Quantum free energy of two coupled double wells at T = 1/2

With ħ and Boltzmann's constant 1, H = (p_x² + p_y²)/2 + V on the whole plane, and V = −(1/2)x² − (1/2)xy − (1/2)y² + (1/2)x⁴ + (1/2)y⁴. Bound F = −T ln Z, where Z = tr e^(−H/T).

Bounds are rounded outwards (lower ones down, upper ones up), and the gaps between them come from the printed numbers, unless stated otherwise.

Take a Gaussian state centred at 0 with covariances [5/11, 1/11; 1/11, 5/11] in position and [7/9, −1/9; −1/9, 7/9] in momentum. By Wick, ⟨x⁴⟩ = 75/121, ⟨y⁴⟩ = 75/121, ⟨x²⟩ = 5/11, ⟨xy⟩ = 1/11 and ⟨y²⟩ = 5/11, so ⟨H⟩ = 7/9 + 75/242 + 75/242 − 5/22 − 1/22 − 5/22 = 1955/2178. The covariances' product has eigenvalues (n + ½)² = 32/99, 4/11, and those Bose occupations give the entropy S = Σ[(n + 1)ln(n + 1) − n ln n] ≈ 0.59684. Any state has ⟨H⟩ − TS ≥ F (Gibbs–Bogoliubov), so F ≤ 0.5992.

Oscillator states |n,m⟩ of frequencies 4/3 and 4/3 have ⟨H⟩ = (27/64)n² + (27/64)m² + (137/192)n + (137/192)m + 137/192, whose lowest values are 0.714, 1.849, 1.849, 2.984, 3.828, 3.828. By Peierls's inequality their Boltzmann factors sum to at most Z, so all those with n, m ≤ 17 together give F ≤ 0.6136.

From below, V = (13/30)x² − (1/2)xy + (13/30)y² − 196/225 + P with P = (1/2)(x² − 14/15)² + (1/2)(y² − 14/15)² ≥ 0. Dropping P lowers every level, and leaves a harmonic well with floor −196/225, Hessian [13/15, −1/2; −1/2, 13/15] and ω² = 11/30, 41/30. The floor plus Σ T ln(2 sinh(ω/2T)), about −0.8711 + 0.1259 + 0.5338, gives F ≥ −0.2114.

Golden–Thompson, tr e^(A+B) ≤ tr e^A e^B, puts F above its classical value: Z ≤ (T/2π) ∫e^(−V/T). The first factor is 0.0795775, and interval arithmetic puts the integral at most 8.7476, so F ≥ 0.1811.

Jensen's inequality for paths about their centroid (Feynman–Hibbs) smears V with variance 1/(12T) = 1/6 into (1/2)x⁴ + (1/2)y⁴ − (1/2)xy − 1/12. The same formula then bounds Z from below, with an integral of at least 4.1143, so F ≤ 0.5583.

Another split, picked for its gap in a larger basis, is V = (13/6)x² − (1/2)xy + (13/6)y² − 64/9 + P with P = (1/2)(x² − 8/3)² + (1/2)(y² − 8/3)². Now keep P, and let Π project on the harmonic well's states of few quanta. The levels of ΠHΠ bound F from above. Replacing P by the smaller PΠ(ΠPΠ)⁻¹ΠP (Bazley–Fox) bounds it from below, and changes only finitely many harmonic levels, so the rest sum exactly. Gaps are relative to the estimated mean energy above V's minimum, Δ ≈ 1.44.
quanta | states | F ≥ | F ≤ | gap/Δ | time
1 | 3 | −1.592 | 0.868 | 171% | <0.01 s
2 | 6 | −0.096 | 0.597 | 48% | <0.01 s
4 | 15 | 0.504 | 0.522 | 1.3% | <0.01 s
6 | 28 | 0.5111 | 0.5134 | 0.16% | <0.01 s
8 | 45 | 0.51186 | 0.51214 | 0.019% | 0.01 s
12 | 91 | 0.5119466 | 0.5119521 | 0.00038% | 0.03 s
16 | 153 | 0.5119481 | 0.5119483 | 1.4×10⁻⁵% | 0.07 s
With 15 states the first levels lie in [0.631, 0.638], [1.47, 1.54], [1.93, 1.97], [2.62, 2.70], [3.33, 3.43], [3.52, 3.61]. With the first split, 45 states would leave an unrounded gap of 1.8% of Δ. That split's harmonic bound beats the first row's lower bound.

These are the bounds on F over a range of temperatures, with each simple method's parameters chosen anew.
T | harmonic: F ≥ | classical: F ≥ | 153 states | Gaussian: F ≤ | Peierls: F ≤ | Hibbs: F ≤
1 | −1.031 | −0.307 | [−0.071, −0.070] | 0.094 | 0.074 | −0.056
1/2 | −0.212 | 0.181 | [0.511, 0.512] | 0.600 | 0.614 | 0.559
1/4 | 0.001 | 0.165 | [0.624, 0.625] | 0.683 | 0.701 | 0.771
1/8 | 0.044 | −0.001 | [0.633, 0.634] | 0.688 | 0.705 | 1.328